⁴²K in the s1/2–d3/2–f7/2 shell model with a Gaussian force

⁴²K is modelled as five protons and nine neutrons outside an inert ²⁸Si core, in the finite basis of the orbits 1s1/2, 0d3/2 and 0f7/2 at ε = 0, 1.3 and 3.6 MeV. They interact only through the force v exp(−r₁₂²/(0.6 b)²), for oscillator orbitals of length b, with v = −60, −60, 12 and 12 MeV in triplet-even, singlet-even, triplet-odd and singlet-odd states. Bound the ground-state energy E, the lowest of 321,802 levels.

Bounds are rounded outwards (lower ones down, upper ones up). Gaps come from the printed numbers, and each set of other percentages is rounded to sum to 100%, counting any unlisted rest.

Some diagonal elements of the interaction V, in MeV:
d3/2–d3/2, J = 0…3: −1.27, −0.85, −0.27, −1.13
d3/2–f7/2, J = 2…5: −1.82, −0.73, −0.46, −1.08 (T = 0) and 0.14, −0.16, 0.04, −0.89 (T = 1)
f7/2–f7/2, J = 0…7: −1.68, −0.85, −0.42, −0.49, −0.22, −0.52, −0.13, −1.13
Between J = 0 pairs in s1/2, d3/2, f7/2, V ≈ [−1.68, −0.54, −0.73; −0.54, −1.27, −1.47; −0.73, −1.47, −1.68].

Average over all determinants of protons (s1/2)² (d3/2)³, neutrons (s1/2)² (d3/2)⁴ (f7/2)³. Pair counts times means of the unrounded V, isospin 0 then 1, are 3·(−1.683) + 3·(−1.683) for s1/2–s1/2, 7·(−0.873) + 21·(−0.234) for s1/2–d3/2, 3·(−0.729) + 9·(−0.208) for s1/2–f7/2, 7.5·(−1.048) + 13.5·(−0.440) for d3/2–d3/2, 4.5·(−0.945) + 16.5·(−0.306) for d3/2–f7/2 and 3·(−0.264) for f7/2–f7/2. With Σε = 19.9, this centroid gives E ≤ −29.17.

H is the sum over 91 pairs of V + (ε₁ + ε₂)/13, whose lowest eigenvalues, with their (J, T), are at least −3.128 (0⁺, 1), −2.185 (1⁺, 0), −1.483 (1⁺, 0), −1.441 (2⁻, 0), −1.132 (0⁺, 1) and −1.018 (3⁺, 0). So E ≥ 91·(−3.128) ≥ −284.65. By Yang's bound one pair state holds at most 14·16/(2·28) = 4 pairs, so filling the multiplets gives E ≥ 12·(−3.128) + 12·(−2.185) + 12·(−1.483) + 20·(−1.441) + 12·(−1.132) + 23·(−1.018) ≥ −147.37.

Minimizing ⟨H⟩ over two-body density matrices that obey necessary conditions gives a lower bound. Coupled to good angular momentum, the matrix has 47 entries, with ⟨T²⟩ ≥ 6. D, Q and G require ⟨O†O⟩ ≥ 0 for O = aa, a†a† and a†a, and T1 and T2 require ⟨O†O + OO†⟩ ≥ 0 for a†a†a† and a†a†a, in blocks labelled by the rank, parity and isospin of O. Where a row's optimum clearly violates a block not yet imposed, one is named. The last row gives up isospin averaging, to fix exactly Z = 5 valence protons.
conditions | blocks, largest size | E ≥ | gap | violated eigenvalue | time
D | 18, 4 | −284.65 | 9880% | G(1⁺, 0): −12 | 10 ms
DQ | 36, 4 | −273.98 | 9463% | G(1⁺, 0): −6.0 | 20 ms
DG | 42, 5 | −39.44 | 301% | Q(3⁻, 0): −0.094 | 40 ms
DQG | 60, 5 | −38.48 | 264% | T2(9/2⁻, 1/2): −0.12 | 40 ms
+T1 | 93, 13 | −37.40 | 221% | T2(1/2⁺, 1/2): −0.072 | 0.1 s
+T2 | 132, 38 | −35.83 | 160% | – | 0.4 s
+sharp Z | 144, 76 | −33.79 | 80% | – | 4 s
From above, Hartree–Fock (0.2 s) gives −30.07 and diagonalization in the better parity sector (160,844 states, 23 s) gives −31.73. So −33.79 ≤ E ≤ −31.73 MeV, with the lower bound from the +sharp Z row, whose own certificate isn't printed. Gaps to that upper bound are shares of 2.56 MeV, the trial state's gain below the centroid.

In the trial state, the DQG certificate's squares make up its gap of 6.75 MeV (G 84%, Q 13%, D 3%). Of its 24 G blocks, these matter most. Listed, from unrounded values, are the lowest eigenvalue at the DQ optimum, the MeV lost if the block is dropped, its squares' value in the trial state, and the main transitions in its leading square.
block | eigenvalue | loss | value | transitions
(1⁺, 0) | −6.00 | 3.5 | 0.99 | 42% s1/2→s1/2, 40% f7/2→f7/2, 13% d3/2→s1/2
(3⁺, 0) | −6.00 | 1.9 | 0.49 | 99% f7/2→f7/2
(1⁺, 1) | −1.67 | 1.9 | 1.45 | 31% f7/2→f7/2, 30% d3/2→d3/2, 19% d3/2→s1/2
(2⁻, 1) | −1.67 | 1.6 | 0.96 | 88% f7/2→d3/2, 12% d3/2→f7/2
(3⁻, 0) | −6.00 | 1.6 | 0.63 | 68% f7/2→s1/2, 14% f7/2→d3/2, 9% d3/2→f7/2
(2⁻, 0) | −6.00 | 1.4 | 0.25 | 89% f7/2→d3/2, 11% d3/2→f7/2
(4⁻, 0) | −6.00 | 0.79 | 0.12 | 97% f7/2→d3/2
(5⁺, 0) | −6.00 | 0.74 | 0.32 | 100% f7/2→f7/2

The orbits' occupations (uncertified), and the number of pairs in the fullest J = 0 isotriplet, with I the total spin:
optimum | s1/2 | d3/2 | f7/2 | pairs | ⟨I²⟩
DQ | 2.00 | 4.00 | 8.00 | 91.00 | −1710.0
DQG | 3.64 | 6.43 | 3.93 | 3.51 | 0.6
+T1 | 3.76 | 6.21 | 4.03 | 3.60 | 0.1
+T2 | 3.84 | 6.71 | 3.45 | 3.21 | 2.2
Hartree–Fock | 3.98 | 7.02 | 3.00 | 2.98 | 22.0
diagonalization | 3.94 | 6.72 | 3.34 | 2.95 | 20.0

With ⟨H⟩ ≤ −31.73 added, the last rung proves that the lowest state has, on average, 2.89 to 4.00 nucleons in s1/2, 4.98 to 7.41 in d3/2 and 3.00 to 5.19 in f7/2.